Testing whether energies add for a quartic potential in three dimensions

(a) A particle in three dimensions has H = −∇² + V with V = r⁴/2 + r³/4 + r/4 (ħ²/2m = 1). E₀ is its lowest energy. The ground state has no node, so work among radial states. Here ∇²ψ = ψ″ + 2ψ′/r, with weight r². Let e₁ and e₂ be the corresponding energies with V replaced by V₁ = r/4 and by V₂ = r⁴/2 + r³/4. Prove or refute the claim E₀ ≥ e₁ + e₂.
(b) As in (a), with V = r⁴/2 + 2r³ + r/4, V₁ = 2r³ and V₂ = r⁴/2 + r/4.

Bounds are rounded outwards (lower ones down, upper ones up). Percentages and bounds on e₁ + e₂ come from the rounded numbers as printed.

(a) Adding the two Hamiltonians counts the kinetic energy twice, so the claim is not automatic. For real W(r), integrating ‖ψ′ + Wψ‖² by parts gives H = A†A + U, with A = d/dr + W and U = V + div W − W², where div W = W′ + 2W/r (it is enough to treat ψ that vanish near r = 0). As A†A ≥ 0, H ≥ inf U, and a number lies under U if the difference can be written with no negative term.

For V₁. With W = a, U = r/4 − a² + 2a/r, and inf U is largest near a = 0.500. For W = 1/2,
  div W = 1/r and W² = 1/4
  U = r/4 − 1/4 + 1/r
  r(U − 3/4) = r²/4 − r + 1 = (1/4)(r − 2)² ≥ 0
so e₁ ≥ 3/4 = 0.75.

For V₂. With W = br² + ar, U = (1/2 − b²)r⁴ + (1/4 − 2ab)r³ − a²r² + 4br + 3a, and inf U is largest near a = 1.06 and b = 0.264. For W = r²/4 + 17r/16,
  div W = r + 51/16 and W² = r⁴/16 + 17r³/32 + 289r²/256
  U = 7r⁴/16 − 9r³/32 − 289r²/256 + r + 51/16
  U − 19/6 = 7r⁴/16 − 9r³/32 − 289r²/256 + r + 1/48 = r(r − 7/6)²(7r/16 + 71/96) + (1/768)(r − 4)² + 13r/3456 ≥ 0
so e₂ ≥ 19/6 > 3.16.

For V. The state ψ = e^(−a²r²/2) has ⟨rⁿ⁺²⟩/⟨rⁿ⟩ = (n + 3)/(2a²) and ⟨r⟩ = 2/(√π·a), and kinetic energy 3a²/2. So ⟨H⟩ = 3a²/2 + 15/(8a⁴) + 1/(√π·a³) + 1/(2√π·a), which has a minimum near a = 1.22, and a = 5/4 gives E₀ ≤ 75/32 + 96/125 + 64/(125√π) + 2/(5√π) < 3.63.

So E₀ ≤ 3.63 < 3.91 ≤ e₁ + e₂, and the claim is false. Numerically (uncertified) e₁ ≈ 0.928, e₂ ≈ 3.356 and E₀ ≈ 3.592, so the sum is off by 19% of the zero-point energy.

(b) For V₁. With W = ar, U = 2r³ − a²r² + 3a, and inf U is largest near a = 1.68. For W = 3r/2,
  div W = 9/2 and W² = 9r²/4
  U = 2r³ − 9r²/4 + 9/2
  U − 261/64 = 2r³ − 9r²/4 + 27/64 = (r − 3/4)²(2r + 3/4) ≥ 0
so e₁ ≥ 261/64 > 4.07.

For V₂. With W = ar, U = r⁴/2 − a²r² + r/4 + 3a, and inf U is largest near a = 1.18. For W = r,
  div W = 3 and W² = r²
  U = r⁴/2 − r² + r/4 + 3
  U − 21/8 = r⁴/2 − r² + r/4 + 3/8 = (r − 1)²(r²/2 + r + 3/8) + r²/8 ≥ 0
so e₂ ≥ 21/8 > 2.62.

For V. The state ψ = e^(−a²r²/2) has ⟨rⁿ⁺²⟩/⟨rⁿ⟩ = (n + 3)/(2a²) and ⟨r⟩ = 2/(√π·a), and kinetic energy 3a²/2. So ⟨H⟩ = 3a²/2 + 15/(8a⁴) + 8/(√π·a³) + 1/(2√π·a), which has a minimum near a = 1.45, and a = 3/2 gives E₀ ≤ 27/8 + 10/27 + 64/(27√π) + 1/(3√π) < 5.28.

So E₀ ≤ 5.28 < 6.69 ≤ e₁ + e₂, and the claim is false. Numerically (uncertified) e₁ ≈ 4.553, e₂ ≈ 3.262 and E₀ ≈ 5.229, so the sum is off by 49% of the zero-point energy.